Temple's bound for H₇⁶⁺ as a piece of the body-centred cubic lattice

Nuclei 1–7, each of charge 1, are fixed at (0,1,1), (1,0,2), (1,2,0), (2,1,1), (2,3,1), (3,0,0) and (3,2,2), in units of 4/√3. An electron in ℝ³, at distances r₁, …, r₇ from them, has H = −½Δ − 1/r₁ − … − 1/r₇ in atomic units. We enclose its ground energy E from a trial function's mean ⟨H⟩ and variance σ².

Bounds are rounded outwards (lower ones down, upper ones up), and gaps come from the printed numbers. Each basis's ⟨H⟩ and Eckart's numerator are rounded up, and ρ and Eckart's denominator down.

The point group Cs makes the sites within {1,5} and {2,7} equivalent. The distances, which the sums use unrounded, are
site | to 1 | to 2 | to 3 | to 4 | to 5 | to 6 | to 7 | others' charge/distance, summed | ⟨H⟩ in its 1s orbital
1 | 0 | 4 | 4 | 4.62 | 6.53 | 7.66 | 7.66 | 1.13 | −1.63
2 | 4 | 0 | 6.53 | 4 | 7.66 | 6.53 | 6.53 | 1.09 | −1.59
3 | 4 | 6.53 | 0 | 4 | 4 | 6.53 | 6.53 | 1.21 | −1.71
4 | 4.62 | 4 | 4 | 0 | 4.62 | 4 | 4 | 1.43 | −1.93
6 | 7.66 | 6.53 | 6.53 | 4 | 7.66 | 0 | 6.53 | 0.970 | −1.47

The ground state has no node, so the group leaves it unchanged, and all trial functions below are invariant too. If ρ is at most the next level of that symmetry, then ⟨(H−E)(H−ρ)⟩ ≥ 0, so E ≥ ⟨H⟩ − σ²/(ρ − ⟨H⟩) once ⟨H⟩ < ρ. Birman–Schwinger with N Sturmian shells on each of the 7 sites and a bounded tail certifies these floors under the first three such levels:
N | lowest | second | third | time
2 | −4.51 | −4.51 | −4.51 | 40 ms
4 | −2.45 | −2.44 | −2.43 | 70 ms
6 | −2.04 | −1.91 | −1.86 | 0.3 s
8 | −1.98 | −1.80 | −1.71 | 1.1 s
10 | −1.965 | −1.767 | −1.674 | 4.1 s
So take ρ = −1.77.

As a first trial function u, add up
e^(−0.8rᵢ²) for i = 1,5;
e^(−0.8rᵢ²) for i = 2,7;
2e^(−0.8r₃²);
3e^(−0.1r₄²) + 10e^(−0.8r₄²);
e^(−0.8r₆²).
With T = −½Δ and V = T − H, normalized u has ⟨T⟩ = 0.416, ⟨V⟩ = 2.318, ‖Tu‖² = 0.602, 2⟨Tu,Vu⟩ = 2.744 and ⟨V²⟩ = 6.087. So ⟨H⟩ is in [−1.902, −1.901] and σ² = ‖Hu‖² − ⟨H⟩² ≈ 0.602 − 2.744 + 6.087 − 3.617, from unrounded integrals, is at most 0.329, which gives E ≥ −1.902 − 0.329/0.131 ≥ −4.42.

Now give each site Gaussians with exponents 0.02×2.5ʲ, j = 0–31 for s, 1–10 for p, 1–6 for d and 2–4 for f, and keep their combinations of that symmetry; the interval integrals take 47 s. Temple uses the Ritz vector, and Lehmann's bound is Temple's maximized over the basis, which grows in j or in angular momentum, whichever gives the smaller σ². The split is the percentage of σ² within 0.12 of a site, from 0.12 to 1.2, and beyond 1.2 (uncertified).
basis | size | ⟨H⟩ | σ² ≤ | split | Temple | Lehmann | its gap/(−E)
s, j≤3 | 20 | −1.890 | 0.248 | 35/53/12 | −3.96 | −3.67 | 91%
s, j≤6 | 35 | −1.941 | 0.197 | 82/14/4 | −3.10 | −2.83 | 46%
s, j≤10 | 55 | −1.943 | 0.0464 | 82/4/14 | −2.22 | −2.19 | 13%
s, j≤15 | 80 | −1.9431 | 0.0122 | 34/12/54 | −2.014 | −2.002 | 3.0%
sp, j≤15 | 200 | −1.9523 | 0.00521 | 74/4/22 | −1.981 | −1.980 | 1.4%
sp, j≤20 | 225 | −1.95238 | 0.00185 | 26/13/61 | −1.9626 | −1.9606 | 0.42%
spd, j≤20 | 339 | −1.95301 | 0.000677 | 63/8/29 | −1.9568 | −1.9562 | 0.16%
spd, j≤25 | 364 | −1.95301 | 0.000321 | 22/17/61 | −1.9548 | −1.9543 | 0.066%
spdf, j≤25 | 442 | −1.953075 | 5.95×10⁻⁵ | 71/9/20 | −1.95341 | −1.95336 | 0.015%
spdf, j≤31 | 472 | −1.9530753 | 2.34×10⁻⁵ | 26/23/51 | −1.953204 | −1.953156 | 0.0041%
In the last row Temple's bound is 2.34×10⁻⁵/0.183 ≈ 0.00013 under ⟨H⟩, and beats the Sturmian floor −1.965.

Raising the top exponent from 4.9 to 191 divides σ² by 4.2 and lifts Temple's bound by 0.88, while the unrounded ⟨H⟩ moves by 0.002. A missing cusp costs variance in proportion to (charge × ψ)² at the site. The best ψ has |ψ| = 0.054 at {1,5}, |ψ| = 0.052 at {2,7}, |ψ| = 0.11 at {3}, |ψ| = 0.52 at {4} and |ψ| = 0.026 at {6}, which, counting every site, predicts shares of 2%, 2%, 4%, 92% and <1%; within 0.12 of the sites, the row s, j≤6 has 1%, 2%, 3%, 93% and <1%.

Leaving out some of the 472 functions moves the two unrounded bounds as follows:
left out | ⟨H⟩ rises by | Lehmann falls by
j>10 | 7.3×10⁻⁶ | 0.17
exponents up to 0.05 | 5.8×10⁻⁷ | 7.9×10⁻⁶
p | 0.00080 | 0.0078
d | 0.00029 | 0.0022
f | 6.5×10⁻⁵ | 0.00092
those on {1,5} | 0.0017 | 0.0027
those on {2,7} | 0.0014 | 0.0053
those on {3} | 0.0026 | 0.0027
those on {4} | 0.070 | 0.18
those on {6} | 0.00019 | 0.0011

The second level's floor from N = 4, −2.44, is under E itself and can't serve as ρ. With ρ = −1.91 from N = 6, Temple's last gap would be 0.00054 in place of 0.00013. Lehmann's method with two levels under ρ = −1.68 gives E ≥ −1.953129. Its floor for the second level of this symmetry, with the second Ritz value, puts that level in [−1.74458, −1.74425], which is [0.20849, 0.20888] above E. By Eckart's inequality, at most (⟨H⟩ − E)/(ρ − E) ≤ 5.4×10⁻⁵/0.183 ≤ 0.00030 of the last Ritz vector's squared norm lies outside the true state. Altogether −1.953129 ≤ E ≤ −1.9530753.